Free energy of a lattice gas with plaquette interactions

Each site of the infinite square lattice is empty (0) or occupied (1). Every 2×2 block has Boltzmann weight 1 with no particle, three particles or four particles; 2 with one particle, just an adjacent pair or just a diagonal pair. Bound κ = lim Z^(1/N), where Z sums these weights on a rectangle of N sites with free boundaries. The free energy per site is −kT ln κ.

Bounds are rounded outwards (lower ones down, upper ones up). Gaps and percentages come from the printed numbers.

Let λₙ and μₙ be the growth factors of Z per row on an open strip and on a cylinder, with rows of n sites. Building Z column by column instead uses a matrix S that is symmetric, because the weights are mirror symmetric. Rayleigh's principle for S, with half of a strip as trial vector, gives κ^(n−m) ≥ λₙ/λₘ for odd m < n, and tr Sⁿ gives κⁿ ≤ μₙ for even n (Calkin–Wilf).

Each growth factor is the top eigenvalue of a transfer matrix T. Rows equivalent under spatial symmetry form one class, as do those joined by a slash, which continue alike. Entry (i, j) sums the weights of all rows of class j that can follow one of class i.

Strip of 1, on 0, 1: T = [1 1; 1 1], so λ₁ = 2.
Strip of 2, on 00, 01, 11: T = [1 4 2; 2 4 1; 2 2 1] has the characteristic factor x³ − 6x² − 5x + 6, so λ₂ ≈ 6.6185.
Cylinder of 2, joined both ways round, on 00, 01, 11: T = [1 8 4; 4 8 1; 4 2 1] has the characteristic factor x³ − 10x² − 33x + 90, so μ₂ ≈ 12.111.
Strip of 3, on 000, 001, 010/101, 011, 111: T = [1 4 8 8 4; 2 6 8 6 2; 4 8 8 4 1; 4 6 4 3 1; 4 4 2 2 1] maps (9, 9, 10, 7, 5) to (201, 204, 221, 156, 111), so 221/10 ≤ λ₃ ≤ 204/9. Numerically, λ₃ ≈ 22.334.
Cylinder of 3, on 000, 001, 011, 111: T = [1 12 24 8; 4 20 16 2; 8 16 8 1; 8 6 3 1] maps (26, 27, 22, 12) to (974, 1020, 828, 448), so 448/12 ≤ μ₃ ≤ 1020/27. Numerically, μ₃ ≈ 37.670.
Strip of 4, on 0000, 0001, 0010, 0011, 0101, 0110, 0111, 1001, 1011, 1111: T = [1 4 8 8 16 8 16 4 16 8; 2 6 12 10 16 8 12 4 12 4; 4 12 12 10 16 4 6 8 12 2; 4 10 10 10 8 2 4 4 8 2; 8 16 16 8 16 4 4 8 8 1; 8 16 8 4 8 4 4 8 4 1; 8 12 6 4 4 2 3 4 3 1; 4 8 16 8 16 8 8 4 8 2; 8 12 12 8 8 2 3 4 6 1; 8 8 4 4 2 1 2 2 2 1] maps (12, 12, 13, 9, 14, 10, 7, 12, 10, 5) to (900, 918, 970, 686, 1041, 749, 534, 922, 734, 381), so 734/10 ≤ λ₄ ≤ 922/12. Numerically, λ₄ ≈ 75.194.
Cylinder of 4, on 0000, 0001, 0011, 0101, 0111, 1111: T = [1 16 32 32 64 16; 4 36 40 32 36 4; 8 40 28 16 16 2; 16 64 32 32 16 1; 16 36 16 8 9 1; 16 16 8 2 4 1] maps (26, 28, 21, 32, 17, 9) to (3402, 3624, 2718, 4185, 2178, 1173), so 2178/17 ≤ μ₄ ≤ 3402/26. Numerically, μ₄ ≈ 129.69.

Each eigenvalue lies between a Rayleigh quotient and the largest ratio (Tv)ᵢ/vᵢ of a positive vector (Collatz–Wielandt), and what follows uses those enclosures unrounded, or the exact values. The table skips some odd n, takes the best m, and gives the least gap so far in ln κ over the estimated entropy, Δ ≈ 0.628 per site.
n | m | κ ≥ | κ ≤ | gap/Δ | time
2 | 1 | 3.3092 | 3.4802 | 8.0% | <0.01 s
3 | 1 | 3.3417 | – | 6.5% | <0.01 s
4 | 3 | 3.3667 | 3.3747 | 0.38% | <0.01 s
5 | 3 | 3.3688 | – | 0.28% | <0.01 s
6 | 5 | 3.36975 | 3.37040 | 0.031% | <0.01 s
8 | 7 | 3.370057 | 3.370122 | 0.0031% | <0.01 s
10 | 9 | 3.3700932 | 3.3701000 | 0.00032% | <0.01 s
12 | 11 | 3.37009744 | 3.37009819 | 3.5×10⁻⁵% | 0.03 s
14 | 13 | 3.370097940 | 3.370098024 | 4.0×10⁻⁶% | 0.1 s
16 | 15 | 3.3700979988 | 3.3700980084 | 4.5×10⁻⁷% | 0.5 s

Parity matters here: λ₃/λ₂ = 3.3745 exceeds κ and μ₃^(1/3) = 3.352 is below κ. In ln κ, the row n = 4 lies 0.16% of Δ below the best lower bound and 0.22% above the best upper one, whereas the naive λ₄^(1/4) = 2.945 lies 21% below the lower.

Altogether 1.2149418237 ≤ ln κ ≤ 1.2149418266. Averaging each interaction independently, like Pauling, gives κ ≈ 2 × 13/8 = 3.2500, whose logarithm lies 5.8% of Δ below the lower bound.